Gap of the AKLT model on a decorated snub square lattice

Put a spin 5/2 on each vertex of degree 5 of the snub square lattice (the hubs), and 6 spins 1 along each edge. H sums, over neighbouring pairs, the projector on their highest total spin. Its unique ground state Ω has one spin-½ singlet on each bond. Bound the gap Δ on all large tori.

All bounds and ranges are rounded outwards (lower limits down, upper ones up). The percentage width comes from the printed bounds.

A star is a hub with ℓ sites on each leg. Its zero-energy states are labelled by a free spin ½ at the end of each leg. Their Gram matrix is the hub's symmetrizer, with each site multiplying its leg's σᶻ by −1/3 and σˣ, σʸ by −1/3. Normalized to mean 1, it has the eigenvalues
ℓ = 1: 64/81 (×10), 80/81 (×16), 112/81 (×6)
ℓ = 2: 6400/6561 (×10), 6560/6561 (×16), 6832/6561 (×6)

Neighbouring stars share 2ℓ − 6 sites. Let δ be the cosine of the least nonzero angle between their zero-energy spaces, which such Gram matrices determine. The projectors P on the stars' excited states obey {P,P′} ≥ −δ(P + P′), and other pairs commute. So ΣP has a gap of at least 1 − 5δ:
ℓ | shared sites b | (1/3)ᵇ, for comparison | δ ≤ | 1 − 5δ ≥ | seconds, including any work on the star's gap below
4 | 2 | 0.111 | 0.112 | 0.44 | 2
5 | 4 | 0.0123 | 0.0124 | 0.938 | 1
6 | 6 | 0.00137 | 0.00138 | 0.993 | 1

The star with ℓ = 1 can be diagonalized. Its lowest sectors:
Sᶻ | states | zero modes | next level ≥
1/2 | 216 | 10 | 0.1058
3/2 | 191 | 5 | 0.1058
5/2 | 147 | 1 | 0.1058
7/2 | 96 | 0 | 0.1058
9/2 | 51 | 0 | 0.525
Longer legs are glued on one at a time, each sharing one site with the star. Parts with gaps e and e′, whose zero-energy spaces meet at cosine d, have a joint gap of at least [e + e′ − √((e − e′)² + 4ee′d²)]/2. A star's terms add up to at least eP, and no bond lies in more than two stars, so H ≥ (e/2)ΣP.
For ℓ = 4, a leg has e′ ≥ 0.4489. The steps have d ≤ 0.479, 0.462, 0.434, 0.388, 0.346 and leave e ≥ 0.0765, 0.0577, 0.0456, 0.038, 0.033. So Δ ≥ 0.033 × 0.44/2 ≥ 0.00726.
For ℓ = 5, a leg has e′ ≥ 0.4132. The steps have d ≤ 0.469, 0.452, 0.431, 0.385, 0.341 and leave e ≥ 0.0771, 0.0587, 0.0464, 0.0388, 0.0338. So Δ ≥ 0.0338 × 0.938/2 ≥ 0.0158.
For ℓ = 6, a leg has e′ ≥ 0.3984. The steps have d ≤ 0.468, 0.452, 0.431, 0.379, 0.335 and leave e ≥ 0.077, 0.0585, 0.0462, 0.0388, 0.034. So Δ ≥ 0.034 × 0.993/2 ≥ 0.0168.

Upper bound. Act on Ω with Σ(−1)ⁱuᵢOᵢ over the spins 1 of one edge, which by symmetry gives a state orthogonal to it. On that edge and its two hubs, Ω is an unknown mixture within 25 zero-energy states, so the trial energy lies between the extreme eigenvalues of a problem of that size. Where O = Sᶻ and S⁺ share a u, only the better is listed:
O | u | trial energy
S⁺ | 1, 1, 1, 1, 1, 1 | 0.373 to 0.428
S⁺ | 5, 2, 4, 4, 2, 5 | 0.362 to 0.428

So the model is gapped, with 0.0168 ≤ Δ ≤ 0.428, a width of 96% of the upper bound.